Sum-rule bounds on the Van Vleck susceptibility of BrF

BrF has a bond of 1.77 Å, with z pointing from Br to F. Ĥ is the Coulomb Hamiltonian of 6 electrons (38 more are frozen) in 6 orbitals: 10σ² 5π⁴ of Hartree–Fock (RHF) in aug-cc-pVDZ, and the 3 virtual combinations spanning their coupled response to a magnetic field along x. Its rounded integrals define a finite-basis problem, not the continuum one. Energies are in Eh, with totals counted from E(RHF) = −2671.766 Eh. The Fock levels are 10σ −0.665 (63% on F), 5π −0.456 (92% on Br), v₁ 0.058 (72% on Br), v₂ 0.642 and v₃ 1.456. Percentages are uncertified weights of orbitals on atoms and, below, of vectors in excitations i → a of the RHF determinant (only the largest are listed).

ψ is the lowest of 52 ¹A₁ states (in C₂v). An excited state n, at ω above it, has strength s = |⟨n|L_x|ψ⟩|², with the electrons' angular momentum taken about the centre of nuclear charge. Bound ξ_xx = ½Σs/ω in atomic units, from the sums m_k = Σsωᵏ, which are expectation values in ψ, and a sharp floor under ω. Bounds are rounded outwards. Widths are taken from the printed bounds; other table entries, intermediate steps and diagnostics use unrounded values.

L_x takes ψ into 43 excited ¹B₂ states, as 64% 10σ → v₃, 21% 5π → v₁ and 14% 5π → v₂. The lowest (99% 5π → v₁) has ω ≥ Δ = 0.205. Both ψ and Δ come from an untimed diagonalization, and are then verified. The sums are m₀ = 8.41489, m₁ = 10.8453, m₂ = 17.4102 and m₃ = 29.5184. Putting every ω at Δ gives Unsöld's ξ_xx ≤ ½m₀/Δ = 4.2074/0.205 ≈ 20.6. The mean is a₁ = m₁/m₀ = 1.2888, so by convexity ξ_xx ≥ 4.2074/1.2888 ≈ 3.26. With the variance b₁² = m₂/m₀ − a₁² ≈ 0.4079, the worst case is a 2×2 matrix with elements a₁, b₁ and a* that has one level at Δ. That needs a* = 0.205 + 0.4079/(1.2888 − 0.205) ≈ 0.5814, so ξ_xx ≤ 4.2074/(1.2888 − 0.4079/0.5814) ≈ 7.17. From m₃ the true element is a₂ ≈ 0.7738, and 4.2074/(1.2888 − 0.4079/0.7738) ≈ 5.52 is a lower bound again. In general the sums through m_2k fix k Lanczos steps, and ξ_xx = ½m₀/(a₁ − b₁²/(a₂ − b₂²/…)). As the derivatives of 1/ω alternate in sign, this is too low when cut off after a_k (Gauss), and too high when closed by the a* that puts a pole at Δ (Radau):
k | a_k | b_k | a* | ξ_xx ≥ | ≤ | width/middle
1 | 1.289 | 0.6387 | 0.5814 | 3.26 | 7.17 | 75%
2 | 0.7738 | 0.3257 | 0.7564 | 5.52 | 6.53 | 17%
3 | 0.8845 | 0.5525 | 2.586 | 6.32 | 6.51 | 3.0%
4 | 2.711 | 0.5356 | 2.512 | 6.4949 | 6.5040 | 0.14%
5 | 3.171 | 0.6902 | 0.9285 | 6.5019 | 6.5035 | 0.025%

The 5 steps take 0.5 ms. At k = 2, Gauss puts the rounded strengths 2.634 at 0.343 and 5.781 at 1.720, and Radau 1.723 at 0.205, 1.398 at 0.859 and 5.294 at 1.755. The uncertified spectrum's main lines are 1.71 at 0.205 (99% 5π → v₁), 1.34 at 0.824 (96% 5π → v₂) and 5.33 at 1.747 (97% 10σ → v₃). Radau's pole at Δ gives 64% of its bound, and the real level 64% of ξ_xx. The upper side has 2.1% of the unrounded slack.

For comparison, coupled Hartree–Fock with all electrons and all of aug-cc-pVDZ gives ξ_xx = 16.8 (uncertified).

Changing Br–F from 1.77 Å, with new orbitals:
Br–F | Δ | m₀ | a₁ | b₁ | ξ_xx at k = 1 | at k = 5
1.50 Å | 0.277 | 7.128 | 1.053 | 0.651 | [3.38, 6.63] | [6.1074, 6.1092]
2.10 Å | 0.113 | 9.134 | 1.392 | 0.576 | [3.28, 9.12] | [7.9617, 7.9684]
2.40 Å | 0.060 | 7.244 | 1.161 | 0.511 | [3.12, 12.84] | [10.978, 11.048]

So ξ_xx rises at each step from 1.50 Å to 2.40 Å.